Casimir bounds for spins 1 and 2 on a sawtooth ring of 7 triangles

Sites 1, 3, 5, 7, 9, 11, 13 have spin s = 1; sites 2, 4, 6, 8, 10, 12, 14 have spin s = 2. H = Σ J Sᵢ·Sⱼ over 21 bonds:
J = 3 on 1–2, 1–14, 2–3, 3–4, 4–5, 5–6, 6–7, 7–8, 8–9, 9–10, 10–11, 11–12, 12–13, 13–14
J = 1 on 1–3, 1–13, 3–5, 5–7, 7–9, 9–11, 11–13
Bound E₀, the lowest of its 1.7×10⁸ energies, by splitting H into solvable pieces.

Bounds, including those in the coupled state's steps, are rounded outwards (lower ones down, upper ones up). Gaps, the slack and its shares come from the printed numbers.

If H is a sum of pieces, E₀ is at least the sum of their lowest eigenvalues. S(A) sums the spins on the sites A, so S(A)² = Σ s(s+1) + 2Σ Sᵢ·Sⱼ. Two such spins of sizes a and b, coupled to c (written a ⊗ b → c), have S(A)·S(B) = [c(c+1) − a(a+1) − b(b+1)]/2. Images are under the 14 symmetries generated by (2 14)(3 13)(4 12)(5 11)(6 10)(7 9) and (1 3)(4 14)(5 13)(6 12)(7 11)(8 10).

Minimizing each bond, E₀ ≥ −14×3×1×(2 + 1) − 7×1×(1 + 1) = −140. That would need S₁·S(2,3,13,14) = −2×3 − 2×2 = −10, below its minimum −7.

A star is a site with some of its neighbours. A linear program shares the couplings among stars:
  0.5 S₁·S(2,3,13,14) ≥ −0.5×1×(6 + 1) = −3.5 [7 images]
  2.5 S₁·S(2,14) ≥ −2.5×1×(4 + 1) = −12.5 [7 images]
Pairs in several pieces get their full J: 2.5 + 0.5 = 3 on 1–2; 2×0.5 = 1 on 1–3 (and pairs equivalent by symmetry). So E₀ ≥ −7×3.5 − 7×12.5 = −112. No weights do better: ⟨Sᵢ·Sⱼ⟩ = −2.5 on 1–2, 1–14, 2–3, 3–4, 4–5, 5–6, 6–7, 7–8, 8–9, 9–10, 10–11, 11–12, 12–13, 13–14; −1 on 1–3, 1–13, 3–5, 5–7, 7–9, 9–11, 11–13 obeys all such inequalities at this energy. But it makes S(1,2,3)² = 10 + 2×(−2×2.5 − 1) = −2, below its minimum 0.

Adding triangles:
  2 S₁·S(2,14) ≥ −2×1×(4 + 1) = −10 [7 images]
  0.5 S(1,2,3)² ≥ 0 [7 images]
Pairs in several pieces get their full J: 2 + 1 = 3 on 1–2 (and pairs equivalent by symmetry). Subtract the squares' s(s+1) terms, 7×2 + 3.5×6 = 35. So E₀ ≥ −7×10 − 35 = −105.

S(A)², S(B)² and S(A)·S(B) commute, so mixed pieces are solvable too, bonded or not:
  (1/2) S₁·S(2,3,13,14) + (1/12) S(2,3,13,14)² is least at 1 ⊗ 3 → 2: (1/2)×(−4) + (1/12)×12 = −1 [7 images]
  −(1/12) S(1,2)·S(3,4,5) + (1/40) S(1,2)² + (1/24) S(3,4,5)² is least at 3 ⊗ 3 → 6: −(1/12)×9 + (1/40)×12 + (1/24)×12 = 1/20 [14 images]
  (11/5) S₁·S(2,14) ≥ −(11/5)×1×(4 + 1) = −11 [7 images]
Pairs in several pieces get their full J: 11/5 + 1/2 + 1/6 + 2×1/12 + 1/20 − 1/12 = 3 on 1–2; 2×1/2 + 2×1/12 − 2×1/12 = 1 on 1–3; 1/6 − 2×1/12 = 0 on 1–4, 1–5, 2–4 (and pairs equivalent by symmetry). Subtract the squares' s(s+1) terms, (161/60)×2 + (21/10)×6 = 539/30. So E₀ ≥ −7×1 + 14×1/20 − 7×11 − 539/30 = −1519/15.

Any state's mean energy bounds E₀ from above. A collinear state with 2, 4, 6, 8, 10, 12, 14 down frustrates 1–3, 1–13, 3–5, 5–7, 7–9, 9–11, 11–13 and gives −14×6 + 7×1 = −77. In a coupled state Sᵢ acts as gᵢS(A) (projection theorem), with g = 1 at first. Joining A to B adds the energy K times the product S(A)·S(B), where K = Σ J gᵢgⱼ over the bonds between them:
  Align S(2,4) to 4: g = 1/2.
  Align S(8,10) to 4: g = 1/2.
  Align S(12,14) to 4: g = 1/2.
  S(2,4) with S₃, 4 ⊗ 1 → 3: product (12 − 20 − 2)/2 = −5, K = 2×3×(1/2) = 3, energy −15; g scales by (20 − 5)/12 = 5/4 and −1/4.
  S(2,3,4) with S₆, 3 ⊗ 2 → 5: product (30 − 12 − 6)/2 = 6, K = 0, energy 0; g scales by (12 + 6)/30 = 3/5 and 2/5.
  S(8,10) with S₉, 4 ⊗ 1 → 3: product (12 − 20 − 2)/2 = −5, K = 2×3×(1/2) = 3, energy −15; g scales by (20 − 5)/12 = 5/4 and −1/4.
  S(12,14) with S₁₃, 4 ⊗ 1 → 3: product (12 − 20 − 2)/2 = −5, K = 2×3×(1/2) = 3, energy −15; g scales by (20 − 5)/12 = 5/4 and −1/4.
  S(8,9,10) with S(12,13,14), 3 ⊗ 3 → 6: product (42 − 12 − 12)/2 = 9, K = 0, energy 0; g scales by 1/2 and 1/2.
  S(2,3,4,6) with S₅, 5 ⊗ 1 → 4: product (20 − 30 − 2)/2 = −6, K = 1×(−3/20) + 3×(3/8) + 3×(2/5) = 2.175, energy −13.05; g scales by (30 − 6)/20 = 6/5 and −1/5.
  S(8,9,10,12,13,14) with S₁₁, 6 ⊗ 1 → 5: product (30 − 42 − 2)/2 = −7, K = 2×1×(−1/8) + 2×3×(5/16) = 1.625, energy −11.375; g scales by (42 − 7)/30 = 7/6 and −1/6.
  S(2…6) with S(8…14), 4 ⊗ 5 → 9: product (90 − 20 − 30)/2 = 20, K = 0, energy 0; g scales by (20 + 20)/90 = 4/9 and 5/9.
  S(2…6,8…14) with S₇, 9 ⊗ 1 → 8: product (72 − 90 − 2)/2 = −10, K = 1×(−4/45) + 3×(16/75) + 3×(175/864) + 1×(−35/432) > 1.07773, energy < −10.777; g scales by (90 − 10)/72 = 10/9 and −1/9.
  S₁ with S(2…14), 1 ⊗ 8 → 7: product (56 − 2 − 72)/2 = −9, K = 3×(2/9) + 1×(−4/45) + 1×(−175/1944) + 3×(875/3888) > 1.1629, energy < −10.466.
So E₀ ≤ −3×15 − 13.05 − 11.375 − 10.777 − 10.466 = −90.668, with S = 7.

method | certified E₀ | relative gap to −97.038
21 bonds | ≥ −140.000 | 44%
+ 84 stars | ≥ −112.000 | 15%
+ 7 triangles | ≥ −105.000 | 8.2%
28 pieces as above | ≥ −101.267 | 4.4%
SDP, ⟨O†O⟩ ≥ 0 for O linear in the spins (10 moments, <0.1 s) | ≥ −131.493 | 36%
SDP, O quadratic (344 moments, 0.6 s) | ≥ −97.450 | 0.42%
collinear | ≤ −77.000 | 21%
coupled | ≤ −90.668 | 6.6%
matrix-product state (80 multiplets kept, S = 7, 2 s) | ≤ −97.038 | 0

Uncertified ⟨Sᵢ·Sⱼ⟩, averaged over images, in the matrix-product state (coupled state in brackets): −2.44 (−2.30) on 1–2, 0.80 (0.85) on 1–3. The last split's slack, −97.038 + 101.267 = 4.229, divides among its pieces by how far their means in that state (from unrounded correlations) exceed their minima:
piece | mean | minimum | share with images
−(1/12) S(1,2)·S(3,4,5) + 0.025 S(1,2)² + (1/24) S(3,4,5)² | 0.184 | 0.05 | 44%
2.2 S₁·S(2,14) | −10.75 | −11 | 41%
0.5 S₁·S(2,3,13,14) + (1/12) S(2,3,13,14)² | −0.913 | −1 | 14%
Rounding makes the shares total 99%.